Temple and Lehmann bounds for the Cornell potential for bottom–charm mesons in the p wave

In the continuum in three dimensions, H = −0.4∇² + V(r), in GeV and GeV⁻¹, for a reduced mass of 1.25, with V(r) = −0.4/r + 0.2r. Bound the lowest level E with ℓ = 1, using N-term polynomials in r times r² e^(−0.9r) or in r² times r² e^(−0.175r²) as reduced radial functions. Errors are relative to the kinetic energy.

Bounds are rounded outwards (lower ones down, upper ones up), and Temple's parameter ρ is rounded down. Errors and the gap come from the printed numbers.

Temple's bound, E ≥ ⟨H⟩ − σ²/(ρ − ⟨H⟩) with σ² = ⟨H²⟩ − ⟨H⟩², follows from (H − E)(H − ρ) ≥ 0. It needs a ρ above ⟨H⟩ and no higher than the rest of this sector's spectrum. Interval arithmetic shows V + 0.8/r² ≥ 1.7567 + 0.014500944/sinh²(0.18r) − 1.6810416 sech²(0.18r). That Pöschl–Teller potential, a constant plus 0.4[α²s(s − 1)/sinh²(αr) − α²b(b + 1) sech²(αr)] with α = 0.18, s = 1.67 and b = 10.9, adds 0.4[−α²(b − s − 2n)²] to that constant for n nodes. It therefore has its second level at 1.7567 + 0.4[−(0.18·7.23)²] ≈ 1.0792, so take ρ = 1.07. For reference, node counting gives 0.67487817 < E < 0.67487818, with a kinetic energy near 0.346. The tables give the N-term Ritz upper bound, that state's variance and Temple bound, and Lehmann's lower bound. Brackets give errors from the middle of the node count's interval.

For u = r² e^(−0.9r), Hu/u = 1.04/r − 0.324 + 0.2r. ⟨1/r⟩ = 9/20 = 0.45 and ⟨r⟩ = 25/9 ≈ 2.777778, so ⟨H⟩ ≈ 0.6995556. The square is 1.0816/r² − 0.67392/r + 0.520976 − 0.1296r + 0.04r², so ⟨H²⟩ ≈ 0.292032 − 0.303264 + 0.520976 − 0.360000 + 0.370370 ≈ 0.520114 and σ² ≈ 0.030736. Temple subtracts 0.030736/0.37044 ≈ 0.08297.
With u normalized and ru added, the matrices of 1, H and H² are S ≈ [[1, 2.77778], [2.77778, 9.25926]], H ≈ [[0.699556, 1.99185], [1.99185, 7.49053]] and G ≈ [[0.520114, 1.46796], [1.46796, 6.57074]]. From the unrounded entries, Ritz's equation is λ² − 1.88053λ + 0.824626 ≈ 0. Lehmann's bound, the best Temple bound in the span, is the root below ρ of det(G − ρH − λ(H − ρS)), here λ² − 3.24548λ + 1.67354 ≈ 0.
N | Ritz | its σ² | its Temple bound | Lehmann
1 | 0.700 (7.3%) | 0.03074 | 0.616 (17%) | 0.616 (17%)
2 | 0.697 (6.4%) | 0.0390 | 0.592 (24%) | 0.643 (9.2%)
3 | 0.6809 (1.7%) | 0.00780 | 0.660 (4.3%) | 0.6715 (0.98%)
4 | 0.675401 (0.15%) | 0.00174 | 0.6709 (1.1%) | 0.6731 (0.51%)
6 | 0.67507 (0.055%) | 0.000622 | 0.6734 (0.43%) | 0.67447 (0.12%)
8 | 0.6748845 (0.0018%) | 0.0000609 | 0.67473 (0.043%) | 0.674822 (0.016%)
At N = 8 (80 ms), the Ritz state's innermost 1% of probability carries 79% of σ², and its outermost 1% carries 4%. The node count's ρ = 1.095 would take Lehmann's bound to 0.674854 (0.0070%).

For u = r² e^(−0.175r²), Hu/u = −0.4/r + 0.7 + 0.2r − 0.049r². ⟨1/r⟩ = 2√35/(15√π) ≈ 0.44503875, ⟨r⟩ = 16√35/(21√π) ≈ 2.5430785 and ⟨r²⟩ = 50/7 ≈ 7.1428571, so ⟨H⟩ ≈ 0.6806002. The square is 0.16/r² − 0.56/r + 0.33 + 0.3192r − 0.0286r² − 0.0196r³ + 0.002401r⁴, so ⟨H²⟩ ≈ 0.0373333 − 0.2492217 + 0.3300000 + 0.8117507 − 0.2042857 − 0.4272372 + 0.1715000 ≈ 0.4698394 and σ² ≈ 0.006623. Temple subtracts 0.006623/0.3894 ≈ 0.01701.
Adding r²u gives S ≈ [[1, 7.14286], [7.14286, 71.4286]], H ≈ [[0.6806, 4.84233], [4.84233, 57.533]] and G ≈ [[0.469839, 3.31962], [3.31962, 49.956]]. From the unrounded entries, Ritz's equation is λ² − 1.81159λ + 0.769732 ≈ 0. Lehmann's is λ² − 2.11525λ + 0.963329 ≈ 0.
N | Ritz | its σ² | its Temple bound | Lehmann
1 | 0.6807 (1.7%) | 0.00662 | 0.663 (3.4%) | 0.663 (3.4%)
2 | 0.6806 (1.7%) | 0.00660 | 0.663 (3.4%) | 0.663 (3.4%)
3 | 0.6760 (0.32%) | 0.002563 | 0.6694 (1.6%) | 0.6709 (1.1%)
4 | 0.67563 (0.22%) | 0.00213 | 0.6702 (1.4%) | 0.6709 (1.1%)
6 | 0.67513 (0.073%) | 0.00115 | 0.6722 (0.77%) | 0.6726 (0.66%)
8 | 0.67500 (0.035%) | 0.000755 | 0.6730 (0.54%) | 0.6732 (0.49%)
At N = 8 (0.1 s), the Ritz state's innermost 1% of probability carries 71% of σ², and its outermost 1% carries 4%.

With ρ = 1.07, the tables give at best 0.674822 ≤ E ≤ 0.6748845, a gap of 0.018%.